Casimir bounds for spins 1 on a 10-site fragment of the face-centred cubic lattice

All 10 sites have spin s = 1. H = Σ J Sᵢ·Sⱼ over 21 bonds:
J = 1 on 1–2, 1–3, 2–3, 2–4, 2–5, 2–6, 3–5, 3–6, 3–7, 4–5, 4–8, 5–6, 5–8, 5–9, 6–7, 6–8, 6–9, 7–9, 8–9, 8–10, 9–10
Bound E₀, the lowest of its 59,049 energies, by splitting H into solvable pieces.

Bounds, including those in the coupled state's steps, are rounded outwards (lower ones down, upper ones up). Gaps, the slack and its shares come from the printed numbers.

If H is a sum of pieces, E₀ is at least the sum of their lowest eigenvalues. S(A) sums the spins on the sites A, so S(A)² = Σ s(s+1) + 2Σ Sᵢ·Sⱼ. Two such spins of sizes a and b, coupled to c (written a ⊗ b → c), have S(A)·S(B) = [c(c+1) − a(a+1) − b(b+1)]/2. Images are under the 4 symmetries generated by (2 3)(4 7)(5 6)(8 9) and (1 10)(2 8)(3 9).

Minimizing each bond, E₀ ≥ −21×1×(1 + 1) = −42. That would need S₅·S(2,3,4,6,8,9) = −6×2 = −12, below its minimum −7.

A star is a site with some of its neighbours. A linear program shares the couplings among stars:
  0.5 S₅·S(2,3,4,6,8,9) ≥ −0.5×1×(6 + 1) = −3.5; likewise S₆·S(2,3,5,7,8,9)
  0.5 S₂·S(1,3,4,5,6) ≥ −0.5×1×(5 + 1) = −3; likewise S₃·S(1,2,5,6,7), S₈·S(4,5,6,9,10) and S₉·S(5,6,7,8,10)
  0.5 S₄·S(2,5,8) ≥ −0.5×1×(3 + 1) = −2; likewise S₇·S(3,6,9)
  0.5 S₁·S(2,3) ≥ −0.5×1×(2 + 1) = −1.5; likewise S₁₀·S(8,9)
Pairs in several pieces get their full J: 2×0.5 = 1 on 1–2, 2–3, 2–4, 2–5, 2–6, 4–5, 5–6 (and pairs equivalent by symmetry). So E₀ ≥ −2×3.5 − 4×3 − 2×2 − 2×1.5 = −26. No weights do better: ⟨Sᵢ·Sⱼ⟩ = −1.5 on 1–2, 1–3, 2–3, 8–9, 8–10, 9–10; −1 on 2–4, 2–5, 2–6, 3–5, 3–6, 3–7, 4–8, 5–6, 5–8, 5–9, 6–8, 6–9, 7–9; −2 on 4–5, 6–7 obeys all such inequalities at this energy. But it makes S(2,3,5,6)² = 8 + 2×(−1.5 − 5×1) = −5, below its minimum 0.

Adding triangles and tetrahedra:
  0.5 S₂·S(1,4,6) ≥ −0.5×1×(3 + 1) = −2; likewise S₃·S(1,5,7), S₈·S(4,6,10) and S₉·S(5,7,10)
  0.25 S(2,3,5,6)² ≥ 0; likewise S(5,6,8,9)²
  0.25 S(1,2,3)² ≥ 0; likewise S(8,9,10)²
  0.25 S(2,4,5)² ≥ 0; likewise S(3,6,7)², S(4,5,8)² and S(6,7,9)²
Pairs in several pieces get their full J: 2×0.5 = 1 on 1–2, 2–3, 2–4, 2–5, 2–6, 4–5, 5–6 (and pairs equivalent by symmetry). Subtract the squares' s(s+1) terms, 6.5×2 = 13. So E₀ ≥ −4×2 − 13 = −21. Bicliques such as S(5,6)·S(2,3,8,9) gain nothing.

S(A)², S(B)² and S(A)·S(B) commute, so mixed pieces are solvable too, bonded or not:
  (1/2) S₂·S(1,3,4,5,6) + (1/12) S(1,3,4,5,6)² is least at 1 ⊗ 3 → 2: (1/2)×(−4) + (1/12)×12 = −1 [4 images]
  (1/4) S₂·S(1,4,5,6) + (1/24) S(1,4,5,6)² is least at 1 ⊗ 3 → 2: (1/4)×(−4) + (1/24)×12 = −1/2 [4 images]
  −(1/4) S(1,10)·S(4,5) + (1/8) S(4,5)² is least at 2 ⊗ 2 → 4: −(1/4)×4 + (1/8)×6 = −1/4 [2 images]
  (1/4) S₄·S(2,5,8) + (1/24) S(2,5,8)² is least at 1 ⊗ 3 → 2: (1/4)×(−4) + (1/24)×12 = −1/2 [2 images]
  −(1/8) S₄·S(1,3) + (1/24) S(1,3)² is least at 1 ⊗ 1 → 2: −(1/8)×1 + (1/24)×2 = −1/24 [4 images]
  −(1/4) S₅·S(1,7) + (1/16) S(1,7)² is least at 1 ⊗ 2 → 3: −(1/4)×2 + (1/16)×6 = −1/8 [4 images]
  (1/12) S₂·S₆ ≥ −(1/12)×1×(1 + 1) = −1/6; likewise S₃·S₅, S₅·S₉ and S₆·S₈
  −(1/24) S₂·S₇ ≥ −(1/24)×1×1 = −1/24; likewise S₃·S₄, S₄·S₉ and S₇·S₈
  −(1/12) S₂·S₈ ≥ −(1/12)×1×1 = −1/12; likewise S₃·S₉
Pairs in several pieces get their full J: 1/2 + 1/4 + 1/6 + 1/12 = 1 on 1–2, 2–5, 2–6; 1/6 + 1/8 + 1/12 − 1/8 − 1/4 = 0 on 1–4; 2×1/6 + 2×1/12 − 2×1/4 = 0 on 1–5, 4–6; 2×1/2 = 1 on 2–3; 1/2 + 2×1/4 = 1 on 2–4; 1/6 − 1/24 − 1/8 = 0 on 2–7; 1/12 − 1/12 = 0 on 2–8; 2×1/4 + 2×1/6 + 2×1/12 = 1 on 4–5; 4×1/6 + 4×1/12 = 1 on 5–6 (and pairs equivalent by symmetry). Subtract the squares' s(s+1) terms, (47/12)×2 = 47/6. So E₀ ≥ −4×1 − 4×1/2 − 2×1/4 − 2×1/2 − 4×1/24 − 4×1/8 − 4×1/6 − 4×1/24 − 2×1/12 − 47/6 = −17.

Any state's mean energy bounds E₀ from above. A collinear state with 2, 3, 8, 9 down frustrates 2–3, 4–5, 5–6, 6–7, 8–9 and gives −16×1 + 5×1 = −11. In a coupled state Sᵢ acts as gᵢS(A) (projection theorem), with g = 1 at first. Joining A to B adds the energy K times the product S(A)·S(B), where K = Σ J gᵢgⱼ over the bonds between them:
  Align S(1,4,5,6) to 4: g = 1/4, inner bonds 2×1×1 = 2.
  Align S(3,9) to 2: g = 1/2.
  S(1,4,5,6) with S₂, 4 ⊗ 1 → 3: product (12 − 20 − 2)/2 = −5, K = 4×1×(1/4) = 1, energy −5; g scales by (20 − 5)/12 = 5/4 and −1/4.
  S(1,2,4,5,6) with S₁₀, 3 ⊗ 1 → 4: product (20 − 12 − 2)/2 = 3, K = 0, energy 0; g scales by (12 + 3)/20 = 3/4 and 1/4.
  S(1,2,4,5,6,10) with S₈, 4 ⊗ 1 → 3: product (12 − 20 − 2)/2 = −5, K = 3×1×(15/64) + 1×(1/4) = 61/64, energy −305/64; g scales by (20 − 5)/12 = 5/4 and −1/4.
  S(1,2,4,5,6,8,10) with S₇, 3 ⊗ 1 → 4: product (20 − 12 − 2)/2 = 3, K = 1×(75/256) = 75/256, energy 225/256; g scales by (12 + 3)/20 = 3/4 and 1/4.
  S(1,2,4…8,10) with S(3,9), 4 ⊗ 2 → 2: product (6 − 20 − 6)/2 = −10, K = 5×1×(225/1024)×(1/2) + 1×(−45/256)×(1/2) + 2×1×(1/4)×(1/2) + 1×(−3/16)×(1/2) + 1×(15/64)×(1/2) = 1505/2048, energy < −7.3486.
So E₀ ≤ 2 − 5 − 305/64 + 225/256 − 7.3486 < −14.235, with S = 2.

method | certified E₀ | relative gap to −15.512
21 bonds | ≥ −42.000 | 171%
+ 228 stars | ≥ −26.000 | 68%
+ 16 triangles and tetrahedra | ≥ −21.000 | 35%
+ 41 bicliques | ≥ −21.000 | 35%
30 pieces as above | ≥ −17.000 | 9.6%
best mixed pieces found (0.3 s) | ≥ −16.545 | 6.7%
SDP, ⟨O†O⟩ ≥ 0 for O linear in the spins (16 moments, <0.1 s) | ≥ −22.878 | 47%
SDP, O quadratic (308 moments, 0.1 s) | ≥ −15.888 | 2.4%
collinear | ≤ −11.000 | 29%
coupled | ≤ −14.235 | 8.2%
matrix-product state (51 multiplets kept, S = 1, 0.8 s) | ≤ −15.512 | 0

Uncertified ⟨Sᵢ·Sⱼ⟩, averaged over images, in the matrix-product state (coupled state in brackets): −1.141 (−1.193) on 1–2, 0.375 (0.908) on 2–3, −1.154 (−1.230) on 2–4, −0.329 (−1.155) on 2–5, −1.236 (−1.155) on 2–6, −0.445 (0.939) on 4–5, 0.062 (1.000) on 5–6. The last split's slack, −15.512 + 17 = 1.488, divides among its pieces by how far their means in that state (from unrounded correlations) exceed their minima:
piece | mean | minimum | share with images
(1/12) S₂·S₆ | −0.103 | −1/6 | 17%
0.25 S₂·S(1,4,5,6) + (1/24) S(1,4,5,6)² | −0.439 | −0.5 | 16%
0.5 S₂·S(1,3,4,5,6) + (1/12) S(1,3,4,5,6)² | −0.949 | −1 | 14%
−0.25 S(1,10)·S(4,5) + 0.125 S(4,5)² | −0.158 | −0.25 | 12%
−0.125 S₄·S(1,3) + (1/24) S(1,3)² | 0.004 | −1/24 | 12%
0.25 S₄·S(2,5,8) + (1/24) S(2,5,8)² | −0.417 | −0.5 | 11%
−(1/24) S₂·S₇ | −0.006 | −1/24 | 10%
−0.25 S₅·S(1,7) + 0.0625 S(1,7)² | −0.100 | −0.125 | 7%
−(1/12) S₂·S₈ | −0.0757 | −1/12 | 1%